Local energies of the cluster chain in a symmetry-breaking field

Each site n ∈ ℤ has a spin ½, with Pauli matrices Xₙ, Yₙ, Zₙ, and

H = Σₙ [−ZₙXₙ₊₁Zₙ₊₂ − 0.75 Zₙ − Xₙ].

Bound the ground-state energy per site, e, by Barta's inequality with Jastrow functions.

Bounds are rounded outwards (lower ones down, upper ones and ⟨H⟩ up), but a fraction's decimal after ≈ is rounded to the nearest. Gaps come from the printed bounds.

No off-diagonal element in the z basis is positive. The ground state is then nonnegative, so for any ψ > 0, e is an average of the local energy Hψ/ψ per site over configurations, and at least its minimum.

For ψ = 1 the local energy is −2.75 on the repeated pattern ↑, −1.25 on ↓, −2 on ↑↓, −11/12 on ↑↑↓ and −1.375 on ↑↑↑↓, and a search of all patterns finds nothing lower than −2.75.

For ψ = Πₙ u^((1/2) Zₙ), lowering Zₙ multiplies ψ by u⁻¹.

pattern | local energy | at u = 7/5
↑ | −0.75 − 2u⁻¹ | −2.1786
↓ | 0.75 − 2u | −2.0500
↑↓ | −u⁻¹ − u | −2.1143
↑↑↓ | −0.25 − (2/3)u | −1.1833

Each piece of the local energy depends on at most three consecutive spins, so a configuration is a path through overlapping words, and the lowest is a cycle. The table shows a few, including the lowest from a search of them all, the pattern ↑, so e ≥ −61/28 ≈ −2.1786. In units of 1/140, the pieces that depend on a word's last spin and on none later add up to −305 on ↑↑↑, 105 on ↑↑↓, −497 on ↑↓↑, 105 on ↑↓↓, −105 on ↓↑↑, −95 on ↓↑↓, −105 on ↓↓↑, −287 on ↓↓↓. With V equal to 0 on ↑↑, −192 on ↑↓, 0 on ↓↑, 0 on ↓↓, adding V(word without its first spin) − V(word without its last) brings each to −305 or more.

For ψ = Πₙ u^((1/2) Zₙ) v^((1/2) ZₙZₙ₊₂), lowering Zₙ multiplies ψ by u⁻¹ v^(−Zₙ₋₂ − Zₙ₊₂).

pattern | local energy | at u = 8/5, v = 9/8
↑ | −0.75 − 2u⁻¹v⁻² | −1.7377
↓ | 0.75 − 2uv⁻² | −1.7784
↑↓ | −u⁻¹v⁻² − uv⁻² | −1.7580
↑↑↓ | −0.25 − (2/3)uv² | −1.6000
↑↑↑↓ | −0.375 − 0.5(u⁻¹v² + uv²) | −1.78301

With words of five spins, the search finds no cycle below the pattern ↑↑↑↓, so e ≥ −1.7831.

A matrix-product state of bond dimension 16 gives e ≤ −1.7178. Each row below optimizes one factor for every product of z components of its type. The factors printed above were simplified, so a row of the same type can do better. A gap is the distance to −1.7178 as a fraction of |e| ≈ 1.7178.

products | factors | e ≥ | gap | some lowest patterns | ⟨H⟩ in ψ | time
one site | 1 | −2.13601 | 24% | ↑, ↓ | −1.315 | 0.01 s
pairs, distance ≤ 1 | 2 | −2.13601 | 24% | ↑, ↓, ↑↓ | −1.315 | 0.01 s
pairs, distance ≤ 2 | 3 | −1.762 | 2.6% | ↑, ↓, ↑↓ | −1.510 | 0.01 s
pairs, distance ≤ 3 | 4 | −1.762 | 2.6% | ↑, ↓, ↑↓ | −1.510 | 0.01 s
pairs, distance ≤ 4 | 5 | −1.746 | 1.6% | ↑, ↓, ↑↑↓ | −1.510 | 0.01 s
pairs, distance ≤ 5 | 6 | −1.746 | 1.6% | ↑, ↓, ↑↑↓ | −1.510 | 0.02 s
pairs, distance ≤ 6 | 7 | −1.743 | 1.5% | ↑, ↓, ↑↑↑↓ | not computed | 0.08 s
degree ≤ 4, distance ≤ 4 | 15 | −1.7199 | 0.12% | ↑, ↓, ↑↓ | −1.700 | 0.09 s
degree ≤ 4, distance ≤ 5 | 26 | −1.7199 | 0.12% | ↑, ↓, ↑↓ | −1.677 | 0.4 s

So local energies and that state give −1.7199 ≤ e ≤ −1.7178. The lower bound comes from the optimized factors of the row “degree ≤ 4, distance ≤ 4”, by a separate certificate that is not printed. For comparison, locally translation-invariant density matrices on six spins give e ≥ −1.7199 (0.1 s).